A particle in a dodecomino

· · A · ·
· · B C D
E F G H ·
I J K · ·
· L · · ·

A to L are unit squares. Bound the lowest eigenvalue λ of the continuum −∇² in the lettered region, with ψ = 0 on its walls. How much does λ rise when one square is removed?

Bounds, including those on each rise, are rounded outwards (lower ones down, upper ones up). Gaps and rises come from the printed bounds.

Enlarging the region lowers λ, so the enclosing 5×5 box gives λ ≥ π²(1/25 + 1/25) ≥ 0.7895. Rounding it into a disc of the same area 12 also lowers it (Faber–Krahn), so λ ≥ 2.4048²π/12 ≥ 1.514. Along a wall-to-wall chord of length ℓ, the kinetic energy is at least π²/ℓ² per unit probability. Summed over the axis-parallel chords through a point, 1/ℓ² is 1/16 + 1/16 = 1/8 in G; 1/16 + 1/9 = 25/144 in B, F and K; 1/9 + 1/9 = 2/9 in J; 1/16 + 1/4 = 5/16 in E and H; 1/9 + 1/4 = 13/36 in C and I; 1/16 + 1 = 17/16 in A; and no less in D and L. So λ ≥ π²/8 ≥ 1.233.

The inscribed 3×2 rectangle EFGIJK gives λ ≤ 13π²/36 ≤ 3.565. A better trial state mixes the normalized ground states of four rectangles, each extended by zero: u₁ on EFGIJK (3×2, level 3.565), u₂ on BCGH (2×2, level 4.935), u₃ on ABGK (1×4, level 10.49) and u₄ on FJL (1×3, level 10.97). Where they overlap, (∫uᵢuⱼ, ∫∇uᵢ·∇uⱼ) is (0.0593, −0.353) for u₁u₂; (0.214, 0.369) for u₁u₃; (0.580, 1.28) for u₁u₄; (0.509, 1.58) for u₂u₃. These are rounded to the safe side, and ψ = 10u₁ + 3u₂ + u₃ + u₄ has ∫ψ² ≥ 133.492 and ∫|∇ψ|² ≤ 443.655, so λ ≤ 3.324.

Hersch's method gives each shared edge its own number p, and adds p∫ψ² over that edge to the energy on one side and −p∫ψ² on the other, which changes nothing in total. Each square then separates into intervals with these Robin coefficients at their ends (∞ at walls), and λ is at least the lowest square's level. The table gives each interval's two coefficients and its ground state, with rounded constants and coordinates measured within the square, and adds up the exact levels, each rounded down.

square | x ends: ground state | y ends: ground state | level ≥
A | (∞, ∞): sin(πx) | (−2.7, ∞): sinh(2.67(1−y)) | 9.869 − 7.153 = 2.716
B | (∞, 0.6): sin(1.88x) | (−1.1, 2.7): sinh(0.955(1−y) + 0.37) | 3.533 − 0.912 = 2.621
C | (−0.6, 2.7): sin(0.529(1−x) + 0.19) | (−0.1, ∞): sin(1.50(1−y)) | 0.280 + 2.263 = 2.543
D | (−2.7, ∞): sinh(2.67(1−x)) | (∞, ∞): sin(πy) | −7.153 + 9.869 = 2.716
E | (∞, −0.7): sin(0.921x) | (−0.3, ∞): sin(1.35(1−y)) | 0.847 + 1.829 = 2.676
F | (0.7, −0.4): sin(0.135x + 0.19) | (0.1, ∞): sin(1.63(1−y)) | 0.018 + 2.663 = 2.681
G | (0.4, 1): cos(1.09x − 0.35) | (0.5, 1.1): cos(1.16y − 0.41) | 1.193 + 1.353 = 2.546
H | (−1, ∞): (1−x) | (∞, 0.1): sin(1.63y) | 2.663
I | (∞, −1.1): sinh(0.553x) | (∞, 0.3): sin(1.74y) | −0.307 + 3.032 = 2.725
J | (1.1, 0.5): cos(1.16x − 0.76) | (2.7, −0.1): sin(1.09y + 0.39) | 1.353 + 1.198 = 2.551
K | (−0.5, ∞): sin(1.17(1−x)) | (∞, −0.5): sin(1.17y) | 1.358 + 1.358 = 2.716
L | (∞, ∞): sin(πx) | (∞, −2.7): sinh(2.67y) | 9.869 − 7.153 = 2.716

Hence λ ≥ 2.543, set by C. Subdividing tightens this. Each row below uses the optimal p on its grid for the lower bound, and Rayleigh–Ritz with piecewise biquadratic functions for the upper one. Graded parts grow as 1:3:5:… from both ends.

parts per side | numbers p | functions | lower | upper | gap/upper | time
1 | 14 | 29 | 2.614 | 3.028 | 14% | 9 ms
2 equal | 76 | 153 | 2.778 | 2.993 | 7.2% | 20 ms
4 equal | 344 | 689 | 2.879 | 2.977 | 3.3% | 30 ms
8 equal | 1456 | 2913 | 2.927 | 2.970 | 1.4% | 0.1 s
8 graded | 1456 | 2913 | 2.943 | 2.967 | 0.81% | 0.2 s
16 graded | 5984 | 11969 | 2.9592 | 2.9658 | 0.22% | 0.9 s

The certificate's 2.543 closes 71% of the gap between Faber–Krahn's 1.514 and the upper bound 2.9658.

Removing a square can only raise λ. The same method encloses the new level, here for seven of the squares, favouring the well-occupied ones, beside the (uncertified) probability that each held before. Rises are measured from [2.9592, 2.9658].

removed | probability | lower | upper | rise
E | 5.1% | 3.425 | 3.443 | 15% to 17%
F | 22% | 4.293 | 4.305 | 44% to 46%
G, which cuts off ABCDH | 21% | 4.323 | 4.336 | 45% to 47%
H | 3.4% | 3.201 | 3.208 | 7.9% to 8.5%
J, which cuts off L | 26% | 4.018 | 4.034 | 35% to 37%
K | 10% | 4.192 | 4.206 | 41% to 43%
L | 0.7% | 3.131 | 3.142 | 5.5% to 6.2%